Raising a lower bound with dressed operators: 6 electrons in 6 orbitals of triplet acrylamide

Triplet acrylamide (C₃H₅NO, SMILES C=CC(N)=O, with its heavy atoms numbered from the left). Its heavy atoms lie in the xy plane. Bond lengths in Å: C2–C3 1.45; C2–H8 1.09. We keep 6 electrons in 6 localized ROHF/6-31G* orbitals of the triplet, and freeze the other 32. Filled in the mean field: 1 = σ(C2–C3), 2 = σ(C2–H8). Half filled: 3 = pz(C2), 4 = p(C1). Empty: 5 = σ*(C2–H8), 6 = σ*(C2–C3).

Let a_p and b_p remove an up and a down electron from orbital p, and E_pq = a_p†a_q + b_p†b_q. Then H = Σ h_pq E_pq + ½ Σ (pq|rs) (E_pq E_rs − δ_qr E_ps) is defined by these rounded integrals, with h_pq = h_qp and (pq|rs) = (qp|rs) = (rs|pq). Any others are set to zero. That can drop small repulsion integrals. With that and the rounding, this H is only a model of the active space. Energies are in millihartree.
h11 = −3096, h22 = −2897, h33 = −2443, h44 = −1768, h55 = −1979, h66 = −1960, h12 = −136, h14 = 45, h15 = −18, h16 = −262, h24 = −47, h25 = −325, h26 = −30, h45 = 64, h46 = −81, h56 = −20
(11|11) = 737, (11|22) = 407, (11|33) = 472, (11|44) = 275, (11|55) = 414, (11|66) = 658, (22|22) = 690, (22|33) = 449, (22|44) = 279, (22|55) = 640, (22|66) = 415, (33|33) = 495, (33|44) = 296, (33|55) = 442, (33|66) = 461, (44|44) = 532, (44|55) = 278, (44|66) = 277, (55|55) = 645, (55|66) = 422, (66|66) = 642
(12|12) = 15, (13|13) = 44, (14|14) = 12, (15|15) = 18, (16|16) = 147, (23|23) = 35, (24|24) = 16, (25|25) = 153, (26|26) = 19, (35|35) = 23, (36|36) = 25, (45|45) = 13, (46|46) = 12, (56|56) = 22
(11|12) = 11, (11|14) = −53, (11|15) = −10, (11|16) = −3, (11|24) = 10, (11|25) = 99, (11|26) = 30, (11|45) = −5, (11|46) = 36, (11|56) = 6, (22|12) = 24, (22|14) = −3, (22|15) = 26, (22|16) = 87, (22|24) = 54, (22|25) = 17, (22|26) = −6, (22|45) = −33, (22|46) = 10, (22|56) = 9, (33|12) = 14, (33|14) = −10, (33|16) = 83, (33|24) = 9, (33|25) = 100, (33|26) = 5, (33|45) = −4, (33|46) = 10, (33|56) = −6, (44|12) = −11, (44|14) = 29, (44|15) = −9, (44|16) = 28, (44|24) = −38, (44|25) = 31, (44|26) = −9, (44|45) = 37, (44|46) = −38, (44|56) = −23, (55|12) = 17, (55|14) = −5, (55|15) = 19, (55|16) = 94, (55|24) = 49, (55|26) = −7, (55|45) = −36, (55|46) = 8, (55|56) = 4, (66|12) = 8, (66|14) = −43, (66|15) = −9, (66|16) = −5, (66|24) = 10, (66|25) = 104, (66|26) = 21, (66|45) = −4, (66|46) = 35
(12|15) = 14, (12|16) = 11, (12|24) = 6, (12|25) = 8, (12|26) = 13, (12|56) = 13, (13|23) = 19, (13|35) = 13, (13|36) = 25, (14|16) = 17, (14|24) = −5, (14|26) = −6, (14|45) = 3, (14|46) = −9, (14|56) = −5, (15|16) = 5, (15|24) = 6, (15|25) = −3, (15|26) = 11, (15|56) = 17, (16|25) = 39, (16|26) = −6, (16|46) = −19, (16|56) = −10, (23|35) = 25, (23|36) = 13, (24|25) = −16, (24|26) = 3, (24|45) = −11, (24|46) = 5, (24|56) = 7, (25|26) = 6, (25|45) = 23, (25|46) = 3, (25|56) = −11, (26|56) = 16, (35|36) = 10, (45|46) = −6, (45|56) = −3, (46|56) = 3

E₀ is the lowest energy of this finite-basis H for 6 electrons with total spin 1. ⟨H⟩ is linear in the moments γ_pq = ⟨E_pq⟩ and Γ(pq|rs) = ⟨E_pq E_rs⟩ − δ_qr γ_ps, the spin-free one- and two-electron reduced density matrices (RDMs). As H is real, we can take the state to be real, with γ_pq = γ_qp and Γ(pq|rs) = Γ(rs|pq) = Γ(qp|sr). Minimizing ⟨H⟩ over all values of the moments that meet a chosen set of necessary conditions is a semidefinite program, and gives a lower bound (the variational 2-RDM method, or bootstrap).

Our operators are the excitations E_pq, the triplet excitations M_pq = √6 b_p†a_q, the singlet pairs S_pq = b_q a_p + b_p a_q, the triplet pairs T_pq = √6 a_q a_p, the hole pairs S† and T†, and c_p = √2 a_p and c†. The square roots only clear fractions. Averaging a state over all directions of its spin leaves γ and Γ unchanged, so we always do so, for trial states too. Then γ and Γ determine the averages of our operators' products. Normal ordering gives
⟨S_pq†S_rs⟩ = Γ(pr|qs) + Γ(ps|qr)
⟨T_pq†T_rs⟩ = Γ(pr|qs) − Γ(ps|qr)
For holes, add 2δ_pq w_rs + 2δ_rs w_pq − δ_ps w_rq − δ_rq w_ps to each Γ(pq|rs), where w = δ − γ.

The N-representability conditions that we impose are:
- Sum rules, two for the number of electrons and one for the total spin: Σ γ_pp = 6, Σ_r Γ(pq|rr) = 5γ_pq and Σ Γ(pq|qp) = −10.
- Box bounds: 0 ≤ γ_pp ≤ 2, 0 ≤ Γ(pp|qq) ≤ 4, and any other γ is within ±1 and Γ within ±2.
- ⟨A†A⟩ ≥ 0 for each single operator A above.
- The square O†O has ⟨O†O⟩ ≥ 0 for every real combination O of the operators in a chosen basis, so that their moment matrix ⟨A†B⟩ is positive semidefinite. It has a block for each type of operator, and the constant 1 counts as type E. Complete blocks give the P (S, T), Q (S†, T†) and G (E, M) conditions.

This H is small enough to diagonalize, so we do that first. To make a trial state, we take the main kets of the exact lowest state, and optimize and round their amplitudes. This trial state, which we don't normalize, gives an upper bound. In its kets, pq creates the singlet pair a_p†b_q† + a_q†b_p†, pp creates a_p†b_p†, and a lone p creates a_p†.
ψ = 200|11 22 3 4⟩ − 17|11 55 3 4⟩ − 13|22 66 3 4⟩ + 5|13 22 4 6⟩ − 4|11 34 2 5⟩ + 3|11 35 2 4⟩ − 3|11 44 3 5⟩ − 3|11 55 2 3⟩ + 3|14 22 3 6⟩ + 2|11 36 2 4⟩ + 2|12 56 3 4⟩ + 2|13 22 4 5⟩ − 2|16 25 3 4⟩ + 2|22 44 3 6⟩ + 2|22 66 1 3⟩ − |11 66 3 4⟩ − |12 66 3 4⟩ + |55 66 3 4⟩
Its energy is U ≈ −10061.051, and its correlation energy, counted from its first ket, is 28. The orbitals hold 1.99, 1.98, 1.00, 1.00, 0.02 and 0.01 electrons. By the gap we mean U minus the lower bound, and by a gain or loss a rise or fall of the lower bound. We also solve with complete blocks beforehand, and use that bound and E₀ to judge our progress and decide when to stop.

We start with these operators in the basis:
Complete blocks: E, M
The bound is then −10080.26.

The solver's cost grows with the size of the moment matrix, so here we add dressed operators: fixed combinations of up to 8 terms, each of which takes only one row. To find candidates, we take the matrix that each block would have if it were complete, as 1 − θ times its value at the minimizer plus θ times its value in ψ. We search it for small submatrices with a negative eigenvalue, and round the lowest eigenvectors of the most promising. There are three ways to use each: imposing only its own square, adding it to the basis as one operator, so that it can mix with the others in its block, and adding each of its terms separately. Each way includes the one before. At each step we try each candidate as one operator, and keep the one that gains most. Afterwards we compare the three ways for the winner and a random sample of the others. Choices are made before rounding, and ties or very near ties are broken arbitrarily. Gains, losses and computed bounds follow from the rounded gaps, so a very small gain or loss shows as zero. Moments, matrix entries, weights and other diagnostics are each rounded from unrounded values, so they can disagree in the last digits, or show as zero when small. Numbers are computed in floating point unless they are called proved. Proved bounds are rounded outwards, and the windows between them come from the printed numbers, as do percentages. By the minimizer we mean the optimal moments, taken near their analytic centre if they aren't unique.

The dual solution is a certificate: it writes ⟨H⟩ as the bound plus nonnegative terms, such as weighted squares. A term's slack is its value in ψ, so the slacks add up to the gap and show where the bound, or ψ, falls short. In a tight certificate, an operator's square can therefore have a large weight only if the operator nearly annihilates ψ. A certificate's split into squares isn't unique, so squares that we quote in different places can come from different splits. If a square averages to −v at the minimizer, forcing it up to zero should raise the bound by about kv²/2, where k is its stiffness. A new operator often gains more than that, since it allows other squares too. One extra solve gives the stiffness of every square: 1/k = gᵀ(∇²Φ)⁻¹g, where g is the gradient of that average with respect to the independent moments, and Φ = −μ Σ log det is the interior-point solver's barrier, summed over the blocks and scalar inequalities, at the central path's point with μ = gap/200.

Step 1. The gap is 19.21. We try 13 candidates, and show 6.
Slack in each block or other part of the certificate, leaving out any that rounds to zero: single operators 0.6, E 10.9, M 7.7.
The off-diagonal moments that lower the minimizer's energy most, relative to ψ, are Γ(16|16) = −0.19 (−0.13 in ψ; coefficient 147 in ⟨H⟩, counting every term with this moment), Γ(25|25) = −0.22 (−0.17 in ψ; coefficient 153 in ⟨H⟩) and γ25 = −0.003 (−0.014 in ψ; coefficient −650 in ⟨H⟩).
The minimizer has Γ(13|13) = −0.11 (0.00 in ψ; coefficient 44 in ⟨H⟩), γ11 = 1.98, γ33 = 1.00, Γ(11|11) = 1.98 and Γ(33|33) = 0.00. For O = S33† + 0.9 S11†,
⟨O†O⟩ = [4 − 4γ33 + 2Γ(33|33)] + 0.81[4 − 4γ11 + 2Γ(11|11)] + 3.6Γ(13|13) = 0.00 + 0.03 − 0.40 = −0.37, against 0.014 in ψ.
θ | O | ⟨O†O⟩ | in ψ | k | kv²/2 | gain from its square | as one operator | as separate terms
0.7 | S55 + 0.9 S33 + 0.9 S66 + 0.8 S44 + 0.1 S11 + 0.1 S22 | −1.2 | 0.01 | 4.4 | 3.2 | 2.44 | 2.44 | 4.99
0 | S11† + S22† + S33† + 0.8 S44† + 0.2 S55† + 0.2 S66† | −1.8 | 0.12 | 4.5 | 7.3 | 5.56 | 5.56 | 7.39
0.7 | S22† + S33† + 0.9 S11† + 0.8 S44† + 0.1 S55† + 0.1 S66† | −1.6 | 0.01 | 5.4 | 6.9 | 4.86 | 4.86 | 7.39
0 | S33† + 0.9 S11† | −0.37 | 0.014 | 49 | 3.4 | 1.97 | 1.97 | 2.14
0 | T16 + T25 − 0.5 T26 − 0.4 T15 | −0.0063 | 0.013 | 450 | 0.01 | 0.04 | 0.04 | 0.07
0 | T25 + 0.7 T16 − 0.1 T15 | −0.0025 | 0.0069 | 2200 | 0.01 | 0.04 | 0.04 | 0.05
We keep S11† + S22† + S33† + 0.8 S44† + 0.2 S55† + 0.2 S66†. To see why S22† and S55† go together, note that S22†|11 55 3 4⟩ = S55†|11 22 3 4⟩. These kets have amplitudes −17 and 200 in ψ, so they cancel in S22† + 0.085 S55†. Its square averages to 0.0010 in ψ, against 0.030 for S22† alone.

Step 2. The gap is 13.65. We try 13 candidates, and show 5.
Off the diagonal, the energy is lowered most by γ25 = −0.003 (−0.014 in ψ; coefficient −650 in ⟨H⟩), Γ(16|16) = −0.17 (−0.13 in ψ; coefficient 147 in ⟨H⟩), Γ(25|25) = −0.197 (−0.168 in ψ; coefficient 153 in ⟨H⟩) and Γ(15|15) = −0.14 (0.00 in ψ; coefficient 18 in ⟨H⟩).
The minimizer has Γ(12|65) = −0.005 (0.000 in ψ; coefficient 26 in ⟨H⟩) and Γ(22|55) = 0.000 (0.004 in ψ). For A = T25, B = T16, C = T26 and D = T15,
⟨A†A⟩ = Γ(22|55) − Γ(25|52) = 0
⟨A†B⟩ = Γ(12|65) − Γ(15|62) = −0.0017, ⟨B†B⟩ = Γ(11|66) − Γ(16|61) = 0
⟨A†C⟩ = Γ(22|56) − Γ(25|62) = −0.0005, ⟨B†C⟩ = Γ(12|66) − Γ(16|62) = 0.0027, ⟨C†C⟩ = Γ(22|66) − Γ(26|62) = 0.015
⟨A†D⟩ = Γ(12|55) − Γ(15|52) = 0.0041, ⟨B†D⟩ = Γ(11|56) − Γ(15|61) = −0.0002, ⟨C†D⟩ = Γ(12|56) − Γ(16|52) = −0.017, ⟨D†D⟩ = Γ(11|55) − Γ(15|51) = 0.032
So O = A + 0.9B − 0.4C − 0.3D has ⟨O†O⟩ = −0.0058, against 0.010 in ψ.
θ | O | ⟨O†O⟩ | in ψ | k | kv²/2 | gain from its square | as one operator | as separate terms
0 | S33 + 0.9 S55 | −0.25 | 0.024 | 15 | 0.47 | 0.40 | 0.40 | 0.44
0.7 | S33 + 0.9 S55 + 0.8 S66 + 0.5 S44 + 0.1 S11 + 0.1 S22 | −0.71 | 0.012 | 6.6 | 1.7 | 1.27 | 1.27 | 2.41
0 | S33 + 0.9 S55 + 0.7 S66 + 0.6 S44 | −0.58 | 0.035 | 6.1 | 1.0 | 0.83 | 0.83 | 1.00
0 | T25 + 0.9 T16 − 0.4 T26 − 0.3 T15 | −0.0058 | 0.010 | 980 | 0.02 | 0.05 | 0.05 | 0.07
0 | T16 + T25 | −0.0034 | 0.0082 | 1500 | 0.01 | 0.03 | 0.03 | 0.03
We keep S33 + 0.9 S55 + 0.8 S66 + 0.5 S44 + 0.1 S11 + 0.1 S22. Note that S55|11 55 3 4⟩ = S22|11 22 3 4⟩. These kets have amplitudes −17 and 200 in ψ, so they cancel in S55 + 0.085 S22. Its square averages to 0.00092 in ψ, against 0.029 for S55 alone.

Step 3. The gap is 12.38. We try 13 candidates, and show 5.
Terms with most slack, taking at most one from each block: the square of E13 + 0.84 E36 + 0.81 E23 + 0.71 E35 + … with weight 61 has 2.1; the square of M16 − 0.52 M66 − 0.37 M25 − 0.33 M11 + … with weight 60 has 1.0; the square of S11† + S22† + S33† + 0.8 S44† + … with weight 4.6 has 0.6.
The minimizer has Γ(14|14) = 0.06 (0.00 in ψ; coefficient 12 in ⟨H⟩) and Γ(13|13) = −0.05 (0.00 in ψ; coefficient 44 in ⟨H⟩). For A = S44†, B = S11†, C = S33† and D = S12†,
⟨A†A⟩ = 4 − 4γ44 + 2Γ(44|44) = 0.00
⟨A†B⟩ = 2Γ(14|14) = 0.11, ⟨B†B⟩ = 4 − 4γ11 + 2Γ(11|11) = 0.03
⟨A†C⟩ = 2Γ(34|34) = 0.04, ⟨B†C⟩ = 2Γ(13|13) = −0.09, ⟨C†C⟩ = 4 − 4γ33 + 2Γ(33|33) = 0
⟨A†D⟩ = 2Γ(14|24) = 0.06, ⟨B†D⟩ = −2γ12 + 2Γ(11|12) = 0.00, ⟨C†D⟩ = 2Γ(13|23) = −0.07, ⟨D†D⟩ = 2 − γ11 − γ22 + Γ(11|22) + Γ(12|21) = 0.01
So O = A − 0.9B − 0.9C − 0.6D has ⟨O†O⟩ = −0.54, against 0.014 in ψ.
θ | O | ⟨O†O⟩ | in ψ | k | kv²/2 | gain from its square | as one operator | as separate terms
0 | S44 − 0.9 S56 − 0.5 S33 | −0.27 | 0.003 | 15 | 0.55 | 0.41 | 0.41 | 1.38
0 | S44 − S56 | −0.23 | 0.003 | 15 | 0.40 | 0.30 | 0.30 | 0.31
0 | S16 + S25 | −0.017 | 0.0037 | 4000 | 0.58 | 0.62 | 0.64 | 0.65
0 | S44† − 0.9 S11† − 0.9 S33† − 0.6 S12† | −0.54 | 0.014 | 8.1 | 1.2 | 0.85 | 1.09 | 2.30
0 | T16† + 0.7 T25† + 0.25 T15† + 0.2 T26† − 0.03 T24† | −0.00019 | 0.0080 | 2200 | <0.01 | 0.00 | 0.00 | 0.00
We keep S44† − 0.9 S11† − 0.9 S33† − 0.6 S12†. Since S12† puts an electron into the nearly full σ(C2–C3), it nearly annihilates ψ, and its square averages to only 0.0019 there.

Step 4. The gap is 11.29. We try 10 candidates, and show 5.
Slack by part: box bounds 0.1, single operators 0.3, E 5.4, M 4.9, S† 0.6.
The minimizer has Γ(12|65) = −0.005 (0.000 in ψ; coefficient 26 in ⟨H⟩) and Γ(22|55) = 0 (0.004 in ψ). For A = T25, B = T16 and C = T15,
⟨A†A⟩ = Γ(22|55) − Γ(25|52) = 0
⟨A†B⟩ = Γ(12|65) − Γ(15|62) = −0.0013, ⟨B†B⟩ = Γ(11|66) − Γ(16|61) = 0
⟨A†C⟩ = Γ(12|55) − Γ(15|52) = 0.005, ⟨B†C⟩ = Γ(11|56) − Γ(15|61) = 0.000, ⟨C†C⟩ = Γ(11|55) − Γ(15|51) = 0.03
So O = A + 0.8B − 0.1C has ⟨O†O⟩ = −0.0028, against 0.0074 in ψ.
θ | O | ⟨O†O⟩ | in ψ | k | kv²/2 | gain from its square | as one operator | as separate terms
0 | S44 − S56 − 0.4 S33 | −0.25 | 0.003 | 13 | 0.41 | 0.27 | 0.28 | 1.06
0.7 | S33† + 0.8 S12† − 0.6 S44† − 0.5 S11† | −0.31 | 0.007 | 14 | 0.67 | 0.53 | 0.54 | 1.21
0.7 | S33† + 0.9 S12† | −0.20 | 0.002 | 32 | 0.64 | 0.50 | 1.02 | 1.03
0 | T25 + 0.8 T16 − 0.4 T26 − 0.3 T15 | −0.0047 | 0.0093 | 1400 | 0.02 | 0.05 | 0.05 | 0.08
0 | T25 + 0.8 T16 − 0.1 T15 | −0.0028 | 0.0074 | 2600 | 0.01 | 0.02 | 0.02 | 0.04
We keep S33† + 0.9 S12†.

Step 5. The gap is 10.27. We try 11 candidates, and show 5.
The minimizer has Γ(12|65) = −0.006 (0.000 in ψ; coefficient 26 in ⟨H⟩) and Γ(22|55) = 0 (0.004 in ψ). For A = S16 and B = S25,
⟨A†A⟩ = Γ(11|66) + Γ(16|61) = 0.000
⟨A†B⟩ = Γ(12|65) + Γ(15|62) = −0.008, ⟨B†B⟩ = Γ(22|55) + Γ(25|52) = 0
So O = A + B has ⟨O†O⟩ = −0.016, against 0.0037 in ψ.
θ | O | ⟨O†O⟩ | in ψ | k | kv²/2 | gain from its square | as one operator | as separate terms
0 | S16 + S25 | −0.016 | 0.0037 | 4200 | 0.54 | 0.54 | 0.57 | 0.57
0 | S16† + S25† | −0.013 | 0.0037 | 4000 | 0.34 | 0.45 | 0.69 | 0.71
0 | S44† + 0.9 S22† + 0.1 S55† | −0.063 | 0.0043 | 32 | 0.06 | 0.07 | 0.25 | 0.36
0 | T16 + T25 − 0.2 T15 − 0.2 T26 | −0.012 | 0.0082 | 1300 | 0.09 | 0.16 | 0.16 | 0.18
0 | T16† + 0.9 T25† + 0.2 T15† + 0.1 T14† + 0.1 T26† | −0.0055 | 0.0081 | 1600 | 0.02 | 0.04 | 0.04 | 0.05
We keep S16† + S25†. Since S25† puts an electron into the nearly full σ(C2–H8), it nearly annihilates ψ, and its square averages to only 0.0025 there.

Step 6. The gap is 9.58. We try 10 candidates, and show 4.
Off the diagonal, the energy is lowered most by γ25 = −0.004 (−0.014 in ψ; coefficient −650 in ⟨H⟩), Γ(16|16) = −0.155 (−0.129 in ψ; coefficient 147 in ⟨H⟩), Γ(16|22) = −0.002 (0.019 in ψ; coefficient 174 in ⟨H⟩) and Γ(25|25) = −0.185 (−0.168 in ψ; coefficient 153 in ⟨H⟩).
The minimizer has γ66 = 0.015 (0.011 in ψ) and Γ(12|65) = −0.004 (0.000 in ψ; coefficient 26 in ⟨H⟩). For A = T16†, B = T25†, C = T15† and D = T26†,
⟨A†A⟩ = 6 − 3γ11 − 3γ66 + Γ(11|66) − Γ(16|61) = 0.0018
⟨A†B⟩ = Γ(12|65) − Γ(15|62) = −0.0074, ⟨B†B⟩ = 6 − 3γ22 − 3γ55 + Γ(22|55) − Γ(25|52) = 0.0035
⟨A†C⟩ = −3γ56 + Γ(11|56) − Γ(15|61) = −0.003, ⟨B†C⟩ = −3γ12 + Γ(12|55) − Γ(15|52) = 0.000, ⟨C†C⟩ = 6 − 3γ11 − 3γ55 + Γ(11|55) − Γ(15|51) = 0.03
⟨A†D⟩ = −3γ12 + Γ(12|66) − Γ(16|62) = −0.001, ⟨B†D⟩ = −3γ56 + Γ(22|56) − Γ(25|62) = −0.003, ⟨C†D⟩ = Γ(12|56) − Γ(16|52) = −0.02, ⟨D†D⟩ = 6 − 3γ22 − 3γ66 + Γ(22|66) − Γ(26|62) = 0.04
So O = A + 0.9B + 0.2C + 0.1D has ⟨O†O⟩ = −0.010, against 0.0083 in ψ.
θ | O | ⟨O†O⟩ | in ψ | k | kv²/2 | gain from its square | as one operator | as separate terms
0 | S56 − 0.9 S44 + 0.5 S33 | −0.27 | 0.003 | 15 | 0.55 | 0.40 | 0.41 | 0.62
0 | S33 + S56 | −0.10 | 0.002 | 20 | 0.10 | 0.09 | 0.29 | 0.41
0.7 | S22† + 0.8 S44† + 0.6 S33† − 0.3 S11† + 0.1 S55† | −0.078 | 0.0035 | 20 | 0.06 | 0.07 | 0.19 | 0.43
0 | T16† + 0.9 T25† + 0.2 T15† + 0.1 T26† | −0.010 | 0.0083 | 1300 | 0.07 | 0.10 | 0.10 | 0.11
We keep S56 − 0.9 S44 + 0.5 S33.

Step 7. The gap is 9.17. We try 14 candidates, and show 4.
Terms with most slack: the square of E23 + 0.93 E13 + 0.82 E35 + 0.76 E36 + … with weight 39 has 1.4; the square of M16 + 0.73 M26 + 0.64 M15 + 0.63 M25 + … with weight 41 has 1.1.
The minimizer has Γ(35|35) = 0.028 (0.000 in ψ; coefficient 23 in ⟨H⟩), Γ(35|36) = −0.017 (0.000 in ψ; coefficient 20 in ⟨H⟩), Γ(33|33) = 0.002, Γ(55|55) = 0.02, Γ(55|56) = 0.001, Γ(55|66) = 0.01 and Γ(56|65) = −0.01. For O = S33 − 0.6 S55 + 0.6 S56,
⟨O†O⟩ = 2Γ(33|33) + 0.72Γ(55|55) + 0.36[Γ(55|66) + Γ(56|65)] − 2.4Γ(35|35) + 2.4Γ(35|36) − 1.44Γ(55|56) = 0.004 + 0.014 + 0.000 − 0.067 − 0.041 − 0.001 = −0.091, against 0.011 in ψ.
θ | O | ⟨O†O⟩ | in ψ | k | kv²/2 | gain from its square | as one operator | as separate terms
0.7 | S33 − 0.8 S55 + 0.5 S56 − 0.1 S22 | −0.11 | 0.005 | 15 | 0.09 | 0.07 | 0.16 | 0.24
0 | S33 − 0.6 S55 + 0.6 S56 | −0.091 | 0.011 | 20 | 0.08 | 0.07 | 0.08 | 0.24
0.7 | S22† + 0.8 S33† + 0.8 S44† − 0.3 S11† + 0.1 S55† | −0.087 | 0.0035 | 16 | 0.06 | 0.07 | 0.17 | 0.43
0 | T16 + T25 − 0.2 T15 − 0.2 T26 | −0.018 | 0.0082 | 1200 | 0.19 | 0.21 | 0.21 | 0.22
We keep T16 + T25 − 0.2 T15 − 0.2 T26.

Step 8. The gap is 8.96. We try 11 candidates, and show 6.
The minimizer has Γ(35|35) = 0.030 (0.000 in ψ; coefficient 23 in ⟨H⟩), Γ(35|36) = −0.017 (0.000 in ψ; coefficient 20 in ⟨H⟩), Γ(33|33) = 0.001, Γ(55|55) = 0.02, Γ(55|56) = 0.001, Γ(55|66) = 0.01 and Γ(56|65) = −0.01. For O = S33 − 0.6 S55 + 0.6 S56,
⟨O†O⟩ = 2Γ(33|33) + 0.72Γ(55|55) + 0.36[Γ(55|66) + Γ(56|65)] − 2.4Γ(35|35) + 2.4Γ(35|36) − 1.44Γ(55|56) = 0.002 + 0.014 + 0.000 − 0.072 − 0.041 − 0.001 = −0.098, against 0.011 in ψ.
θ | O | ⟨O†O⟩ | in ψ | k | kv²/2 | gain from its square | as one operator | as separate terms
0 | S33 − 0.8 S55 + 0.5 S56 − 0.1 S22 | −0.11 | 0.005 | 15 | 0.09 | 0.08 | 0.28 | 0.39
0 | S33 − S55 − 0.1 S22 | −0.10 | 0.002 | 15 | 0.08 | 0.06 | 0.27 | 0.34
0 | S33 − 0.6 S55 + 0.6 S56 | −0.10 | 0.011 | 20 | 0.10 | 0.07 | 0.15 | 0.38
0 | S22† + 0.8 S33† + 0.8 S44† − 0.4 S11† + 0.1 S55† | −0.093 | 0.0045 | 14 | 0.06 | 0.06 | 0.19 | 0.54
0 | S22† + 0.7 S33† + 0.7 S44† + 0.1 S55† | −0.068 | 0.0026 | 33 | 0.08 | 0.08 | 0.26 | 0.54
0 | T25 − 0.7 T16 + 0.2 T45 | −0.0019 | 0.0069 | 3300 | 0.01 | 0.01 | 0.03 | 0.05
We keep S33 − 0.8 S55 + 0.5 S56 − 0.1 S22.

Step 9. The gap is 8.68. We try 11 candidates, and show 6.
The minimizer has Γ(22|55) = 0.000 (0.004 in ψ) and Γ(25|52) = 0.0002 (−0.0014 in ψ; coefficient 153 in ⟨H⟩). For A = T25, B = T45 and C = T46,
⟨A†A⟩ = Γ(22|55) − Γ(25|52) = 0
⟨A†B⟩ = Γ(24|55) − Γ(25|54) = −0.0035, ⟨B†B⟩ = Γ(44|55) − Γ(45|54) = 0.027
⟨A†C⟩ = Γ(24|56) − Γ(26|54) = 0.0021, ⟨B†C⟩ = Γ(44|56) − Γ(45|64) = 0.004, ⟨C†C⟩ = Γ(44|66) − Γ(46|64) = 0.019
So O = A + 0.1B − 0.1C has ⟨O†O⟩ = −0.00074, against 0.0049 in ψ.
θ | O | ⟨O†O⟩ | in ψ | k | kv²/2 | gain from its square | as one operator | as separate terms
0 | S66 + 0.9 S44 + 0.1 S11 + 0.03 S22 | −0.031 | 0.0091 | 12 | 0.01 | 0.01 | 0.08 | 0.18
0.7 | S66 + 0.9 S44 + 0.07 S11 | −0.031 | 0.0019 | 12 | 0.01 | 0.01 | 0.12 | 0.18
0 | S33† + 0.9 S22† + 0.1 S55† | −0.057 | 0.0030 | 19 | 0.03 | 0.03 | 0.13 | 0.40
0 | S22† + S33† + 0.9 S44† | −0.085 | 0.031 | 16 | 0.06 | 0.07 | 0.40 | 0.54
0 | T25 + 0.4 T16 + 0.2 T45 − 0.2 T46 − 0.1 T15 | −0.0015 | 0.0057 | 6500 | 0.01 | 0.01 | 0.02 | 0.05
0 | T25 + 0.1 T45 − 0.1 T46 | −0.00074 | 0.0049 | 14000 | <0.01 | 0.01 | 0.03 | 0.04
We keep S22† + S33† + 0.9 S44†.

Step 10. The gap is 8.28. We try 12 candidates, and show 6.
The minimizer has Γ(46|46) = −0.018 (0.000 in ψ; coefficient 12 in ⟨H⟩), Γ(11|11) = 1.98, Γ(14|14) = 0.00, Γ(15|15) = −0.03, Γ(16|16) = −0.15, Γ(44|44) = 0.005, Γ(45|45) = 0.010, Γ(55|55) = 0.02, Γ(56|56) = 0.001 and Γ(66|66) = 0.014. For O = S44 + S66 − 0.2 S55 + 0.1 S11,
⟨O†O⟩ = 2Γ(44|44) + 2Γ(66|66) + 0.08Γ(55|55) + 0.02Γ(11|11) + 4Γ(46|46) − 0.8Γ(45|45) + 0.4Γ(14|14) − 0.8Γ(56|56) + 0.4Γ(16|16) − 0.08Γ(15|15) = 0.079 (diagonal) − 0.138 (cross terms) = −0.059, against 0.0074 in ψ.
θ | O | ⟨O†O⟩ | in ψ | k | kv²/2 | gain from its square | as one operator | as separate terms
0 | S44 + S66 − 0.2 S55 + 0.1 S11 | −0.059 | 0.0074 | 8.7 | 0.02 | 0.01 | 0.09 | 0.18
0 | S44 + 0.8 S66 | −0.029 | 0.012 | 16 | 0.01 | 0.00 | 0.07 | 0.12
0.7 | S66 + 0.9 S44 − 0.1 S55 + 0.07 S11 | −0.053 | 0.0018 | 12 | 0.02 | 0.01 | 0.12 | 0.18
0 | S25 + 0.9 S16 | −0.0017 | 0.0034 | 15000 | 0.02 | 0.05 | 0.16 | 0.18
0.7 | S44† + 0.8 S22† + 0.5 S12† − 0.5 S33† + 0.1 S55† | −0.070 | 0.0064 | 13 | 0.03 | 0.03 | 0.08 | 0.14
0 | S13† − 0.8 S23† | −0.0050 | 0.011 | 1200 | 0.02 | 0.02 | 0.02 | 0.02
We keep S25 + 0.9 S16.

With 10 dressed operators, the bound is −10069.17 and the gap is 8.12. We stop here, because the gap meets our target of 8.24. We did try 12 more candidates, which would have gained up to 0.12, but we leave them out. The operators' squares alone would leave a gap of 9.94, and their separate terms (22 operators) would leave 7.78.
For comparison, a greedy search with up to 10 plain operators picks these, with the gap after each: S11†, S22†, S33† and S44† → 14.69; S55† → 13.62; S66† → 11.82; S12† → 11.05; S16 and S25 → 10.55; S25† → 10.36.

Completing every block, which gives all of P, Q and G, would leave a gap of 7.08. Adding the T1 and T2 conditions as well, ⟨O†O + OO†⟩ ≥ 0 for every cubic O, would leave 1.421.

The sum-of-squares certificate for the conditions that we chose, rounded to rational numbers and verified in exact arithmetic, proves E₀ ≥ −10069.17. These are some of its main squares:
weight | operator | slack
361 | E16 − 0.28 E66 − 0.27 E11 + 0.63 + … | 0.3
233 | E25 − 0.44 E55 − 0.43 E22 + 0.86 + … | 0.3
180 | E11 + 0.98 E66 + 0.33 E56 − 1.54 + … | 0.3
168 | M16 + 0.16 M25 + 0.08 M15 − 0.08 M61 + … | 0.6
145 | M25 − 0.09 M52 + 0.09 M26 − 0.07 M22 + … | 0.5
124 | E22 + 0.98 E55 + 0.28 E24 − 2 + … | 0.2
The sum E11 + E66 counts the electrons in σ(C2–C3) and σ*(C2–C3) together, and that number fluctuates much less than its parts: its variance is 0.00074 in ψ, against 0.020 for E66 alone.

With the trial state, we have proved −10069.17 ≤ E₀ ≤ −10061.05, a window of 8.12, or 29% of ψ's correlation energy. Our earlier diagonalization gave E₀ ≈ −10062.03, so the lower bound is off by 7.14 and the upper by 0.98.